Weighted clusters for the spin-1/2 XXZ model on the square-kagome lattice with the diameters of its octagons, J = (−1, −1, −1, −1), Δ = −4

Spins 1/2 sit on the infinite square-kagome lattice with the diameters of its octagons. Its 2D cell has six sites (A1, A2, B1 to B4), and B3(0,1) is B3 shifted by (0,1) cells. Each cell's 16 bonds form four symmetry classes:
class 1, J₁ = −1: A1–B1, A1–B2, A1–B3(0,1), A1–B4(0,1), A2–B1, A2–B2(−1,0), A2–B3, A2–B4(−1,0) (making a connected net)
class 2, J₂ = −1: B1–B2, B1–B3, B2–B4, B3–B4 (making squares)
class 3, J₃ = −1: A1–A1(1,0), A2–A2(0,1) (diameters, making chains)
class 4, J₄ = −1: B1–B4(−1,1), B2–B3(1,1) (diameters, making dimers)
H = Σ J (SˣᵢSˣⱼ + SʸᵢSʸⱼ + Δ SᶻᵢSᶻⱼ) counts each bond once, with Δ = −4 and ħ = 1. Bound the ground-state energy per site, e.

Bounds are rounded outwards (lower ones down, upper ones up). Unless stated otherwise, gaps and percentages come from the printed numbers.

Let t₁, t₂, t₃, t₄ be the means of ⟨SˣSˣ + SʸSʸ⟩ over each class and z₁, z₂, z₃, z₄ those of ⟨SᶻSᶻ⟩ over each class. Then e = −(4/3)t₁ − (2/3)t₂ − (1/3)t₃ − (1/3)t₄ + (16/3)z₁ + (8/3)z₂ + (4/3)z₃ + (4/3)z₄. One bond splits by its total Sᶻ, with levels −1.5, −0.5, 1. Term by term, e ≥ −(8/3) × 1.5 = −4.0000.

Any state bounds e from above. These repeat a unit along the given cell vectors, perhaps with commuting or disjoint gates on top, so that interval arithmetic can evaluate them on the infinite lattice.
optimized unit | repeated by | e ≤
twelve unentangled spins | (1,1) (1,−1) | −1.3333
twelve spins with 32 commuting gates exp(−iθSᶻSᶻ), one a bond, in local axes | (1,1) (1,−1) | −1.4503
one 13-site and one 11-site cluster | (2,0) (0,2) | −1.4166
one 12-site cluster joined by three 4-site gates | (1,1) (1,−1) | −1.4629

For Anderson's cluster bound, spread one cell's total couplings, −8 for t₁, −4 for t₂, −2 for t₃, −2 for t₄, 32 for z₁, 16 for z₂, 8 for z₃ and 8 for z₄, over the matching terms in a cluster, to make an operator W. Averaged over its symmetry copies, ⟨W⟩ = 6e in the ground state, so e ≥ λ/6 for its lowest eigenvalue λ. The weights can be tuned, and other terms added with weights that cancel over equivalent places, since neither changes that average. These are five of 37 clusters tried with tuned weights, each the best trade-off of bound and simplicity in its size range, except IV, picked as a weaker contrast:
I, a class-1 bond with five of its eight neighbours: A1, B1, B2, B3, A2, B4(−1,1), A1(−1,0)
II, a class-1 bond with seven of its eight neighbours: A1, B1, B2, B3, A2, B3(0,1), B4(0,1), B4(−1,1), A1(−1,0)
III, a class-1 bond with its eight neighbours and two further sites: A1, B1, B2, B3, A2, B3(0,1), B4(0,1), B4(−1,1), A1(−1,0), B2(−1,0), A2(0,1), A1(1,0)
IV, a square with eight of its twelve neighbours: A1, B1, B4(−1,1), A1(−1,0), B2(−1,0), B3(0,1), A2, A2(0,1), B1(−1,0), B4(0,1), B3, B2(−1,1)
V, B1 with its five neighbours and eight further sites: B1, B4(−1,1), B2, B3, A1, A2, A1(−1,0), A2(0,1), B2(−1,0), B3(0,1), B4(−1,0), B4(0,1), A1(1,0), A2(0,−1)

The table has certified lower bounds on e, with the number of free weights in brackets. The gap is from a row's best bound to the best trial state's energy, relative to that energy's magnitude, 1.4629.
cluster | sites | bonds by class | equal weights | tuned weights | added pair terms | added four-site terms | gap | seconds
I | 7 | 5+2+1+1 | −1.8845 | −1.6934 (10) | −1.6889 (20) | −1.6863 (92) | 15% | 0.5
II | 9 | 7+3+1+1 | −1.9056 | −1.6497 (16) | −1.6438 (42) | not run | 12% | 0.6
III | 12 | 11+3+3+2 | −1.8409 | −1.5737 (30) | −1.5650 (94) | not run | 7.0% | 15
IV | 12 | 12+4+2+2 | −1.9363 | −1.7385 (4) | −1.7307 (6) | not run | 18% | 1
V | 14 | 12+4+4+2 | −1.7537 | −1.5664 (16) | −1.5516 (54) | not run | 6.1% | 17
On V, tuned weights close 64% of the gap from −1.7537 and added pair terms 5.1%. The 9 sites of II beat the 12 of IV by 0.0869.

Number the sites of I from 1 to 7. Each row's terms share its weight evenly.
for | terms | equal weight | mean in a ground state of that W | tuned weight
t₁ | 1–2 | −1.6 | 0.142 | −3.98
t₁ | 1–3 | −1.6 | 0.116 | −1.25
t₁ | 2–5 | −1.6 | 0.118 | −2.49
t₁ | 4–5 | −1.6 | 0.451 | 0.61
t₁ | 6–7 | −1.6 | 0.185 | −0.89
t₂ | 2–3 | −2 | 0.214 | −1.71
t₂ | 2–4 | −2 | 0.141 | −2.29
t₃ | 1–7 | −2 | 0.292 | −2
t₄ | 2–6 | −2 | 0.205 | −2
z₁ | 1–2 | 6.4 | −0.151 | 11.34
z₁ | 1–3 | 6.4 | 0.050 | 9.67
z₁ | 2–5 | 6.4 | 0.044 | 6.42
z₁ | 4–5 | 6.4 | −0.219 | 4.99
z₁ | 6–7 | 6.4 | −0.195 | −0.42
z₂ | 2–3 | 8 | −0.132 | 9.65
z₂ | 2–4 | 8 | −0.074 | 6.35
z₃ | 1–7 | 8 | −0.222 | 8
z₄ | 2–6 | 8 | −0.194 | 8
Equal weights let z₁ be −0.219 on 4–5 but 0.050 on the equivalent 1–3. Tuning gives these two terms the weights 5.0 and 9.7, and both means become −0.097 in a mixture of the tuned W's lowest states. For total Sᶻ = 1/2, 3/2, 5/2, 7/2, W's lowest levels are −10.1629, −10.1616, −5.7500, 16.0000. With these rounded weights, interval Cholesky factorization proves W ≥ −10.1629, so e ≥ −1.6939. The table's −1.6934 comes from a separate certificate, with the weights tuned to seven decimals.

That optimum still tells apart operators that the lattice makes equivalent. Added terms equalize the sets (a), (b) and (c) in turn, each the best of up to four tried, using three of the ten further free weights.
set | added terms | mean just before its turn | weight
(a) | SˣSˣ + SʸSʸ on 1–5 | 0.056 | −0.728
(a) | SˣSˣ + SʸSʸ on 5–7 | 0.077 | 0.728
(b) | Sᶻ₃Sᶻ₆ | 0.017 | 1.068
(b) | Sᶻ₄Sᶻ₆ | 0.002 | −1.068
(c) | SˣSˣ + SʸSʸ on 1–4 | 0.074 | −0.248
(c) | SˣSˣ + SʸSʸ on 3–5 | 0.105 | 0.248
The 18 earlier weights are now −3.368, −1.228, −2.791, 0.565, −1.178, −1.603, −2.397, −2, −2, 13.017, 9.946, 5.828, 4.69, −1.481, 11.108, 4.892, 8, 8. With this rounding, W ≥ −10.1426, so e ≥ −1.6905, a gain of 0.0034. With unrounded weights, the three steps bring 42.4%, 37.2% and 20.4% of the gain. The table's −1.6889 comes from a separate certificate, with all 20 free weights tuned to seven decimals.

The best lower bound is the table's entry for V with added pair terms, whose certificate isn't printed. So −1.5516 ≤ e ≤ −1.4629, which is 0.1296 to 0.2183 below the unentangled state's −1.3333.
uncertified mean | optimum of cluster V | best trial state | difference × coefficient in e
t₁ | 0.0960 | 0.0392 | 0.0757
t₂ | 0.1399 | 0.0243 | 0.0771
t₃ | 0.1357 | 0.0484 | 0.0291
t₄ | 0.2827 | 0.2785 | 0.0014
z₁ | −0.0789 | −0.1206 | −0.2224
z₂ | −0.0817 | −0.0010 | 0.2152
z₃ | −0.2079 | −0.2379 | −0.0400
z₄ | −0.2061 | −0.2419 | −0.0477
The last column adds up to 0.0884, which differs from cluster V's gap of 0.0887 owing to rounding.

Retuning cluster III, without added terms, at other values of Δ gives these bounds, beside some of its uncertified means:
Δ | e ≥ | z₁ | z₂ | z₃ | z₄
−7 | −2.5118 | −0.09 | −0.08 | −0.24 | −0.24
−6 | −2.1914 | −0.08 | −0.08 | −0.23 | −0.23
−5 | −1.8770 | −0.08 | −0.08 | −0.22 | −0.22
−3 | −1.2929 | −0.08 | −0.07 | −0.17 | −0.17
−2 | −1.0542 | −0.07 | −0.06 | −0.11 | −0.12
0 | −0.7521 | −0.04 | −0.05 | −0.03 | −0.04
Used as a trial state at another Δ, the original ground state has energy e + (−(4/3)z₁ − (2/3)z₂ − (1/3)z₃ − (1/3)z₄)(Δ + 4), which can't be below that row's bound. Since e ≤ −1.4629, Δ = −2 gives (4/3)z₁ + (2/3)z₂ + (1/3)z₃ + (1/3)z₄ ≤ (−1.0542 + 1.4629)/(−2) ≤ −0.204 and Δ = −7 gives (4/3)z₁ + (2/3)z₂ + (1/3)z₃ + (1/3)z₄ ≥ (−2.5118 + 1.4629)/3 ≥ −0.350.